Weighted cluster bounds for the t–J model on the zigzag ladder at n = 3/5

Spin-½ electrons move on an infinite one-dimensional lattice, and the operators c are projected so that no site is doubly occupied. The bonds are of two types:
  α (first neighbours): j–(j+1), with t = −1
  β (second neighbours): j–(j+2), with t = 1
Each site has four bonds.

  H = Σ_bonds [−t T_ij + J(S_i·S_j − (1/4) n_i n_j)],

with T_ij = Σ_σ (c†_iσ c_jσ + h.c.), n_i = n_i↑ + n_i↓ and S_i the spin at i. Here J = 0.4. There are n = 3/5 electrons per site, and e is the ground-state energy per site. How well do clusters of 2 to 10 sites bound e from below?

Bounds are rounded outwards (lower ones down, upper ones up). Unless stated otherwise, gaps and percentages come from the printed numbers.

Single bonds. Sharing each site's terms equally among its bonds writes H − μ Σ n_i, with μ = 2.4, as a sum of two-site operators h.
  α, 1 per cell: h = T_12 + 0.4 S_1·S_2 − 0.1 n_1 n_2 − 0.6(n_1 + n_2). With N = 0 to 2 electrons the lowest levels are 0, −1.6 and −1.6.
  β, 1 per cell: h = −T_12 + 0.4 S_1·S_2 − 0.1 n_1 n_2 − 0.6(n_1 + n_2). The levels are 0, −1.6 and −1.6.
A cell has ⟨Σ n_i⟩ = 0.6, so e ≥ −1.6 − 1.6 + 2.4 × 0.6 = −1.7600.

Upper bounds come from trial states. Uncorrelated sites, filled at random, have energy −0.072. A Fermi sea with one fixed spin direction on each site (a net spin of 0.30 per site) gives e ≤ −0.7210. Matrix-product states of bond dimension 16, 40 and 100 give e ≤ −1.0844, −1.0929 and −1.0946. A gap is the distance from a lower bound to −1.0946, relative to the energy −0.072 + 1.0946 = 1.0226 gained over the uncorrelated sites.

Anderson's clusters. Averaging a ground state over the lattice's symmetries keeps its energy and gives equivalent terms equal means. So if a cluster operator h has the same total coefficient, for each type of term, as one cell of H − μ Σ n_i, then e − 0.6μ = ⟨h⟩, which is at least the lowest level λ of h over all sectors of particle number and Sᶻ. Each bound has its own best μ, and a cluster's means refer to a mixture of the lowest states of h with the right density. The table gives the lower bound on e when each total is shared equally, and when the shares are optimized.
row | sites | shape | bonds | largest sector | equal weights | optimized | gap | seconds
(a) | 0 1 2 | triangle | 2α 1β | 6 | −1.5632 | −1.5599 | 46% | <0.1
(b) | 0 1 2 3 | two triangles | 3α 2β | 12 | −1.3572 | −1.3253 | 23% | <0.1
(c) | 0 1 2 3 4 | three triangles | 4α 3β | 30 | −1.2530 | −1.2133 | 12% | <0.1
(d) | 0 1 2 3 4 5 | four triangles | 5α 4β | 90 | −1.2197 | −1.1867 | 9.0% | 0.1
(e) | 0 1 2 3 4 5 6 | five triangles | 6α 5β | 210 | −1.2184 | −1.1754 | 7.9% | 0.2
(f) | 0 1 2 3 4 5 6 7 | six triangles | 7α 6β | 560 | −1.1799 | −1.1482 | 5.2% | 0.5
(g) | 0 1 2 3 4 5 6 7 8 | seven triangles | 8α 7β | 1680 | −1.1690 | −1.1371 | 4.2% | 1
(h) | 0 1 2 3 4 5 6 7 8 9 | eight triangles | 9α 8β | 4200 | −1.1819 | −1.1360 | 4.0% | 7
With equal weights (h) loses to some smaller cluster. Optimized, (f) with 8 sites beats every equal-weight row.

Number the sites as listed, from 1. Row (a) has bonds α 12 23, β 13. Its optimized weights, at μ = −0.64, round to
  h = (T_12 + T_23)/2 − T_13 + 0.4(S_1·S_2 + S_2·S_3)/2 + 0.4 S_1·S_3 − 0.1(n_1 n_2 + n_2 n_3)/2 − 0.1 n_1 n_3 + 0.32(n_1 + n_3)/2 + 0.32 n_2.
With 0, 1, 2, … electrons the lowest levels are about 0.00, −1.175, −1.176, 0.14. The proved minimum gives e ≥ −1.1762 − 0.64 × 0.6 = −1.5602. A separate certificate, not shown, has less rounded coefficients, and its own minimum over all particle numbers gives −1.5599.

Row (c) has bonds α 12 23 34 45, β 13 24 35. Its optimized weights, at μ = 0.81, round to
  h = 0.08(T_12 + T_45)/2 + 0.92(T_23 + T_34)/2 − 0.84(T_13 + T_35)/2 − 0.16 T_24 − 0.03(S_1·S_2 + S_4·S_5)/2 + 0.43(S_2·S_3 + S_3·S_4)/2 + 0.49(S_1·S_3 + S_3·S_5)/2 − 0.09 S_2·S_4 − 0.06(n_1 n_2 + n_4 n_5)/2 − 0.04(n_2 n_3 + n_3 n_4)/2 − 0.02(n_1 n_3 + n_3 n_5)/2 − 0.08 n_2 n_4 − 0.11(n_1 + n_5)/2 − 0.38(n_2 + n_4)/2 − 0.32 n_3.
The levels are about 0.00, −1.18, −1.699, −1.699, −1.700, −1.39. The proved minimum gives e ≥ −1.6999 + 0.81 × 0.6 = −1.2139. A separate certificate with less rounded coefficients gives −1.2133.

Row (d) has bonds α 12 23 34 45 56, β 13 24 35 46. Its optimized weights, at μ = 0.62, round to
  h = 0.18(T_12 + T_56)/2 + 0.5(T_23 + T_45)/2 + 0.32 T_34 − 0.54(T_13 + T_46)/2 − 0.46(T_24 + T_35)/2 − 0.2(S_1·S_2 + S_5·S_6)/2 + 0.14(S_2·S_3 + S_4·S_5)/2 + 0.46 S_3·S_4 + 0.17(S_1·S_3 + S_4·S_6)/2 + 0.23(S_2·S_4 + S_3·S_5)/2 − 0.1(n_1 n_2 + n_5 n_6)/2 − 0.16(n_2 n_3 + n_4 n_5)/2 + 0.16 n_3 n_4 − 0.2(n_1 n_3 + n_4 n_6)/2 + 0.1(n_2 n_4 + n_3 n_5)/2 + 0.02(n_1 + n_6)/2 − 0.3(n_2 + n_5)/2 − 0.34(n_3 + n_4)/2.
The levels are about 0.00, −0.91, −1.46, −1.559, −1.558, −1.529, −1.22. The proved minimum gives e ≥ −1.5595 + 0.62 × 0.6 = −1.1875. A separate certificate with less rounded coefficients gives −1.1867.

Row (f) has bonds α 12 23 34 45 56 67 78, β 13 24 35 46 57 68. In its certificate, at μ = 0.83, h is the sum over rows of the coefficient times the average of the operators.
operators | equal share | mean at equal shares (uncertified) | optimized coefficient, rounded
T_ij on α bonds, total 1:
  T_12, T_78 | 2/7 | −0.57 | 0.14
  T_23, T_67 | 2/7 | −0.58 | 0.21
  T_34, T_56 | 2/7 | −0.50 | 0.39
  T_45 | 1/7 | −0.54 | 0.26
T_ij on β bonds, total −1:
  T_13, T_68 | 1/3 | 0.55 | −0.23
  T_24, T_57 | 1/3 | 0.51 | −0.37
  T_35, T_46 | 1/3 | 0.39 | −0.4
S_i·S_j on α bonds, total 0.4:
  S_1·S_2, S_7·S_8 | 2/7 | −0.18 | 0.08
  S_2·S_3, S_6·S_7 | 2/7 | −0.20 | −0.09
  S_3·S_4, S_5·S_6 | 2/7 | −0.13 | 0.2
  S_4·S_5 | 1/7 | −0.14 | 0.21
n_i n_j on α bonds, total −0.1:
  n_1 n_2, n_7 n_8 | 2/7 | 0.33 | −0.08
  n_2 n_3, n_6 n_7 | 2/7 | 0.29 | −0.07
  n_3 n_4, n_5 n_6 | 2/7 | 0.28 | 0.04
  n_4 n_5 | 1/7 | 0.26 | 0.01
S_i·S_j on β bonds, total 0.4:
  S_1·S_3, S_6·S_8 | 1/3 | −0.10 | 0.12
  S_2·S_4, S_5·S_7 | 1/3 | −0.05 | 0.15
  S_3·S_5, S_4·S_6 | 1/3 | −0.02 | 0.13
n_i n_j on β bonds, total −0.1:
  n_1 n_3, n_6 n_8 | 1/3 | 0.31 | −0.06
  n_2 n_4, n_5 n_7 | 1/3 | 0.27 | −0.08
  n_3 n_5, n_4 n_6 | 1/3 | 0.29 | 0.04
n_i, total −0.83:
  n_1, n_8 | 1/4 | 0.66 | 0.03
  n_2, n_7 | 1/4 | 0.60 | −0.1
  n_3, n_6 | 1/4 | 0.58 | −0.37
  n_4, n_5 | 1/4 | 0.56 | −0.39
The levels are about 0.00, −0.81, −1.33, −1.52, −1.647, −1.646, −1.645, −1.58, −1.36. The proved minimum gives e ≥ −1.6470 + 0.83 × 0.6 = −1.1490. A separate certificate with less rounded coefficients gives −1.1482. Equal weights let ⟨T_13⟩ exceed ⟨T_35⟩ by 0.16, and the optimum brings both to about 0.46.

Reweighting (f) gains 0.0317, or 37% of its gap at equal weights. By the unrounded bounds of separate runs, reweighting only S_i·S_j gives 51% of that gain, only T_ij gives 32%, only n_i gives 14% and only n_i n_j gives 7%. Reweighting all but S_i·S_j gives 97%, all but T_ij gives 91%, all but n_i gives 93% and all but n_i n_j gives 99%.

The gap 0.0536 of (f) splits among the terms of H by the difference of their uncertified means:
term | coefficient per site | mean in the bound | in the best trial state | part of the gap
T_ij on α bonds | 1 | −0.53512 | −0.52689 | 0.0082
T_ij on β bonds | −1 | 0.46443 | 0.42140 | 0.0430
S_i·S_j on α bonds | 0.4 | −0.17522 | −0.16933 | 0.0024
n_i n_j on α bonds | −0.1 | 0.31138 | 0.31375 | −0.0002
S_i·S_j on β bonds | 0.4 | −0.04117 | −0.03846 | 0.0011
n_i n_j on β bonds | −0.1 | 0.30881 | 0.31830 | −0.0009

Result: −1.1360 ≤ e ≤ −1.0946, a gap of 4.0%. The lower bound comes from row (h), by a separate certificate that is not shown. The best mean-field energy found, −0.7210, is too high by 0.3736 to 0.4150.